Seven impenetrable particles of unequal masses

Point particles of masses 1, 1, 6, 6, 6, 6 and 1 keep that order in a hard box of length 1. H = −Σ(1/mᵢ)∂ᵢ², and ψ vanishes at every contact, so this is a billiard in a 7-simplex. Bound its ground energy E, in units of π².

Bounds are rounded outwards (lower ones down, upper ones up). Percentages come from the printed bounds.

Equal masses m are free fermions with E = 140/m, and adding mass lowers E, so 70/3 ≤ E ≤ 140.

Let s₀, …, s₇ be the gaps. Their product φ is positive, and its local energy Hφ/φ, whose minimum is a lower bound (Barta), is 2/(s₀s₁) + 2/(s₁s₂) + 1/(3s₂s₃) + 1/(3s₃s₄) + 1/(3s₄s₅) + 1/(3s₅s₆) + 2/(s₆s₇). Apply AM–GM with the weights (7, 6, 2, 3, 3, 2, 8)/31. The resulting monomial is least at s = (7, 13, 8, 5, 6, 5, 10, 8)/62, so π²E ≥ 8×31³/(5¹⁰·6¹²·7¹⁴·8²⁴·10¹⁰·12⁴·13¹³·18⁶)^(1/31), or E ≥ 40.12.

Dropping the kinetic energy of every (k + 1)-th particle turns it into a wall that may stand anywhere. A block between walls costs e/length², and by Hölder the blocks together cost at least (Σ∛e)³. Unequal blocks are triangles and tetrahedra, certified by finite elements. Their e and all cube roots are rounded down.

k | frozen particles | blocks' masses and e | cost
1 | 1, 3, 5, 7 | (1) 1; (6) 1/6; (6) 1/6 | (1 + 0.550 + 0.550)³ ≥ 9.261
1 | 2, 4, 6 | (1) 1; (6) 1/6; (6) 1/6; (1) 1 | (1 + 0.550 + 0.550 + 1)³ ≥ 29.79
2 | 1, 4, 7 | (1, 6) 2.475; (6, 6) 5/6 | (1.352 + 0.941)³ ≥ 12.05
2 | 2, 5 | (1) 1; (6, 6) 5/6; (6, 1) 2.475 | (1 + 0.941 + 1.352)³ ≥ 35.70
2 | 3, 6 | (1, 1) 5; (6, 6) 5/6; (1) 1 | (1.709 + 0.941 + 1)³ ≥ 48.62
3 | 1, 5 | (1, 6, 6) 5.220; (6, 1) 2.475 | (1.734 + 1.352)³ ≥ 29.38
3 | 2, 6 | (1) 1; (6, 6, 6) 7/3; (1) 1 | (1 + 1.326 + 1)³ ≥ 36.79
3 | 3, 7 | (1, 1) 5; (6, 6, 6) 7/3 | (1.709 + 1.326)³ ≥ 27.95
3 | 4 | (1, 1, 6) 8.718; (6, 6, 1) 5.220 | (2.058 + 1.734)³ ≥ 54.52

Each particle moves in k of its k + 1 rows, so E ≥ 9.261 + 29.79 ≥ 39.05, E ≥ (12.05 + 35.70 + 48.62)/2 ≥ 48.18 and E ≥ (29.38 + 36.79 + 27.95 + 54.52)/3 ≥ 49.54. From above, try Πsᵃ, with a power a for each gap.

gap | adjacent Σ1/m | a | Σ(1/m)/(2a − 1) | mean s
s₀ | 1 | 3/2 | 1/2 | 4/29.5 = 0.136
s₁ | 1 + 1 = 2 | 7/4 | 4/5 | 4.5/29.5 = 0.153
s₂ | 1 + 1/6 = 7/6 | 3/2 | 7/12 | 4/29.5 = 0.136
s₃ | 1/6 + 1/6 = 1/3 | 1 | 1/3 | 3/29.5 = 0.102
s₄ | 1/6 + 1/6 = 1/3 | 1 | 1/3 | 3/29.5 = 0.102
s₅ | 1/6 + 1/6 = 1/3 | 1 | 1/3 | 3/29.5 = 0.102
s₆ | 1/6 + 1 = 7/6 | 3/2 | 7/12 | 4/29.5 = 0.136
s₇ | 1 | 3/2 | 1/2 | 4/29.5 = 0.136

With Σ(2a + 1) = 29.5 and the fourth column's sum, Dirichlet's integral gives π²E ≤ 28.5×27.5×(119/30)/4. A polynomial factor improves on it:

degree | terms | E ≤ | excess over 54.52 | time
0 | 1 | 78.75 | 44% | 4 ms
1 | 8 | 77.74 | 43% | 4 ms
2 | 36 | 70.35 | 29% | 5 ms
3 | 120 | 68.41 | 25% | 20 ms

So 54.52 ≤ E ≤ 68.41, where the lower bound is the cost of freezing particle 4, since each row is a bound by itself. The last trial state has the mean gaps (0.136, 0.169, 0.143, 0.095, 0.095, 0.095, 0.137, 0.130).